Cutting a C₁₂H₁₀ hydrocarbon with one pentagon and one hexagon into fragments: lower bounds in the Hubbard model

The molecule is C₁₂H₁₀, with the SMILES C=C1C=CC2=CC(=C)C(=C)C=C12. Its 12 carbons, numbered in that order, have one π orbital each, and the 13 bonds are 1–2–…–8, 9–10, 11–12, 2–12, 5–12, 7–9 and 9–11. The Hamiltonian is H = −t Σ hᵢⱼ + U Σ nᵢ↑nᵢ↓, where hᵢⱼ = Σσ (c†ᵢσ cⱼσ + h.c.) hops along a bond. Here t = 1 and U = 8, so energies are in units of t.

We bound E₀, the lowest energy of this finite lattice model with 12 π electrons, using interacting pieces of at most six atoms.

Bounds are rounded outwards (lower ones down, upper ones up, after a tiny safety margin that can shift even round values). Gaps and percentages come from the printed numbers.

From above, the best determinant found, which breaks spin symmetry with |n↑ − n↓| up to 0.97, gives −2.957 and a Lanczos vector of spin 0 over 853,776 determinants gives E₀ ≤ −4.056, with a hopping energy of −7.70. For a lower bound, put xᵢ = nᵢ − 1 and qᵢ = xᵢ²/2. Since Σxᵢ = 0, the on-site terms equal 8Σqᵢ, and any multiple μΣxᵢ can be subtracted. If H is cut into pieces, E₀ is at least the sum of their lowest eigenvalues, each taken over all electron numbers N and spins S (Anderson's bound).

Start with the bonds. Each term is shared equally among those of the 13 pieces that contain it. Here μ = 0. Like pieces share a row.

piece | how many | N, S | energy ≥
−h₁₂ + 8q₁ + (8/3)q₂ | 3 | 2, 0 | −0.6667
−h₂₃ + (8/3)q₂ + 4q₃ | 6 | 2, 0 | −0.9368
−h₂,₁₂ + (8/3)(q₂ + q₁₂) | 3 | 2, 0 | −1.0704
−h₃₄ + 4(q₃ + q₄) | 1 | 2, 0 | −0.8285

So E₀ ≥ −3×0.6667 − 6×0.9368 − 3×1.0704 − 0.8285 = −11.6606. The pieces' ground states disagree: ⟨q₂⟩ is 0.050 in {1, 2} but 0.111 in {2, 12} (the trial state has 0.046). Moving a little of a term to the piece where it contributes the higher energy raises the sum.

The next table tunes the shares, then adds a free-electron piece that spans the whole graph (its minimum is −Σ|one-electron levels|), and then lets overlapping pieces trade terms Sᵢ·Sⱼ, xᵢxⱼ and longer hops that cancel in the sum. Each entry has its own tuned μ. A piece that lies inside a larger one is dropped. A linking piece is a bond that those rings miss, with its neighbours if that makes at most six.

pieces | how many | atoms in each | equal | tuned | free piece | trades | gap/hopping energy | seconds
bonds | 13 | 2 | −11.661 | −11.384 | −10.426 | −10.426 | 83% | 1.8
stars (an atom and its neighbours) | 9 | 3–4 | −6.327 | −4.894 | −4.894 | −4.858 | 10% | 7.5
connected triples | 19 | 3 | −7.322 | −6.216 | −6.216 | −6.124 | 27% | 10
pentagons and hexagons with linking pieces | 5 | 4–6 | −5.936 | −4.860 | −4.860 | −4.752 | 9.0% | 15
connected sets of four | 30 | 4 | −6.988 | −4.823 | −4.823 | −4.558 | 6.5% | 53
bonds with all their neighbours | 10 | 4–6 | −5.924 | −4.499 | −4.499 | −4.313 | 3.3% | 48

For the bonds with all their neighbours, the three steps remove 76%, 0% and 10% of the equal shares' gap. The connected sets of four end above the pentagons and hexagons with linking pieces, although the latter have up to six atoms.

Here is a whole certificate on the bonds with all their neighbours, with the shares from the column “tuned” rounded. Here μ = 0. A piece's slack is its mean in the trial state less its bound.

piece | copies | N, S | energy ≥ | slack
−0.74h₁₂ − 0.86h₂₃ − 0.39h₂,₁₂ − 0.48h₃₄ + 5.99q₁ + 5.88q₂ + 7.21q₃ + 0.42q₄ − 0.07q₁₂ | 1 | 4, 0 or 6, 0 | −0.861 | 0.065
−0.26h₁₂ − 0.14h₂₃ − 0.33h₂,₁₂ − 0.16h₅,₁₂ − 0.21h₁₁,₁₂ + 2.01q₁ + 2.13q₂ + 0.1q₃ − 0.04q₅ + 0.38q₁₁ + 2.86q₁₂ | 1 | 6, 0 | −0.376 | 0.047
0.03(q₃ + q₄) | 1 | 2, 0 or 2, 1 | −0.001 | 0.003
−0.22h₂,₁₂ − 0.18h₄₅ − 0.21h₅₆ − 0.46h₅,₁₂ − 0.31h₁₁,₁₂ − 0.05q₂ + 0.18q₄ + 2.92q₅ + 0.37q₆ + 0.63q₁₁ + 4.16q₁₂ | 1 | 6, 0 | −0.472 | 0.086
−0.06(h₂,₁₂ + h₅,₁₂) − 0.03h₉,₁₁ − 0.1h₁₁,₁₂ + 0.04(q₂ + q₅) + 0.64q₁₁ + 0.93q₁₂ | 1 | 5, 1/2 | −0.086 | 0.017
−0.52h₃₄ − 0.82h₄₅ − 0.42h₅₆ − 0.32h₅,₁₂ + 0.66q₃ + 7.37q₄ + 5.21q₅ + 0.95q₆ − 0.06q₁₂ | 1 | 4, 0 or 6, 0 | −0.760 | 0.113
0.02(q₅ + q₆) | 1 | 2, 0 or 2, 1 | −0.001 | 0.003
−0.37h₅₆ − 0.96h₆₇ − 0.94h₇₈ − 0.48h₇₉ − 0.15q₅ + 6.64q₆ + 7.56(q₇ + q₈) + 0.25q₉ | 1 | 5, 1/2 | −0.931 | 0.063
−0.04h₆₇ − 0.06(h₇₈ + h₇₉ + h₉,₁₀) − 0.03h₉,₁₁ + 0.02q₆ + 0.51q₇ + 0.44(q₈ + q₁₀) + 0.48q₉ − 0.01q₁₁ | 1 | 5, 1/2 or 7, 1/2 | −0.088 | 0.005
−0.46h₇₉ − 0.94(h₉,₁₀ + h₉,₁₁) − 0.38h₁₁,₁₂ − 0.07q₇ + 7.27q₉ + 7.56q₁₀ + 6.36q₁₁ + 0.18q₁₂ | 1 | 5, 1/2 | −0.941 | 0.058

So E₀ ≥ −0.861 − 0.376 − 0.001 − 0.472 − 0.086 − 0.760 − 0.001 − 0.931 − 0.088 − 0.941 = −4.517. The slacks add up to 0.460, which is this certificate's gap up to rounding, and 25% of that lies in the piece on {3, 4, 5, 6, 12}. The best entry in the table of all the cuts gives −4.313 ≤ E₀ ≤ −4.056.